Free energy of the face-cubic ferromagnet on the square lattice

The infinite square lattice has a site at each integer (x,y). Bonds join sites that differ by (1,0) or (0,1). Each site has a unit vector along one of the axes X, Y, Z or their opposites x, y, z, and cᵢⱼ is the scalar product of two of them. The Boltzmann weight has a factor 3^cᵢⱼ for each bond. Bound κ = lim Z^(1/N), where Z sums these weights on a rectangle of N sites with free boundaries. The free energy per site is −kT ln κ.

Bounds are rounded outwards (lower ones down, upper ones up). Gaps and percentages come from the printed numbers.

Let λₙ and μₙ be the growth factors of Z per row on an open strip and on a cylinder, with rows of n sites. Building Z column by column instead uses a matrix S that is symmetric, because the weights are mirror symmetric. It is also positive semidefinite, by Schur's product theorem, since the matrix of weights along a bond of a row is. Rayleigh's principle for S, with half of a strip as trial vector, gives κ^(n−m) ≥ λₙ/λₘ for any m < n, and tr Sⁿ gives κⁿ ≤ μₙ (Calkin–Wilf).

Each growth factor is the top eigenvalue of a transfer matrix T. Rows equivalent under spatial symmetry, exchanging Z with z, exchanging Y with y, exchanging X with x, exchanging Y with Z and y with z or exchanging X with Y and x with y form one class. Entry (i, j) sums the weights of all rows of class j that can follow one of class i.

Strip of 1, on X alone: λ₁ = 22/3.
Strip of 2, on XX, XY, Xx: 27T = [1062 936 54; 702 984 78; 486 936 118] maps (25, 21, 18) to (47178, 39618, 33930), so 33930/18 ≤ 27λ₂ ≤ 47178/25. Numerically, λ₂ ≈ 69.882.
Cylinder of 2, joined both ways round, on XX, XY, Xx: 81T = [9558 2808 54; 6318 2952 78; 4374 2808 118] maps (52, 38, 29) to (605286, 442974, 337574), so 605286/52 ≤ 81μ₂ ≤ 442974/38. Numerically, μ₂ ≈ 143.75.
Cylinder of 3, on XXX, XXY, XXx, XYZ, XYx: 81T = [67878 42120 594 6480 2376; 31590 36648 786 7056 3048; 16038 28296 1234 6480 3912; 21870 31752 810 7536 3528; 16038 27432 978 7056 4072] maps (23, 14, 9, 11, 9) to (2248884, 1351764, 882612, 1069476, 875988), so 1351764/14 ≤ 81μ₃ ≤ 882612/9. Numerically, μ₃ ≈ 1202.1.

Each eigenvalue lies between a Rayleigh quotient and the largest ratio (Tv)ᵢ/vᵢ of a positive vector (Collatz–Wielandt), and what follows uses those enclosures unrounded, or the exact values. The table takes the best m, and gives the least gap so far in ln κ over the estimated entropy, Δ ≈ 0.84 per site.
n | m | κ ≥ | κ ≤ | gap/Δ | time
2 | 1 | 9.5292 | 11.9894 | 27% | <0.01 s
3 | 2 | 9.6649 | 10.6329 | 11% | 0.01 s
4 | 3 | 9.7134 | 10.2268 | 6.1% | 0.04 s
5 | 4 | 9.7359 | 10.0544 | 3.8% | 0.4 s
6 | 5 | 9.7480 | 9.9650 | 2.6% | 2 s
7 | 6 | 9.7553 | 9.9125 | 1.9% | 20 s

The trial vector may also weight the states X, Y, Z, x, y, z along each side of the strip: (2, 4, 2, 2, 1, 2) lifts √(λ₃/λ₁) from 9.5968 to 9.7466, and (7, 4, 4, 3, 4, 4) lifts √(λ₅/λ₃) from 9.7246 to 9.7635.

Altogether 9.7635 ≤ κ ≤ 9.9125, so 2.278 ≤ ln κ ≤ 2.294. Averaging each interaction independently, like Pauling, gives κ ≈ 6 × (11/9)² = 8.9630, whose logarithm lies 10% of Δ below the lower bound.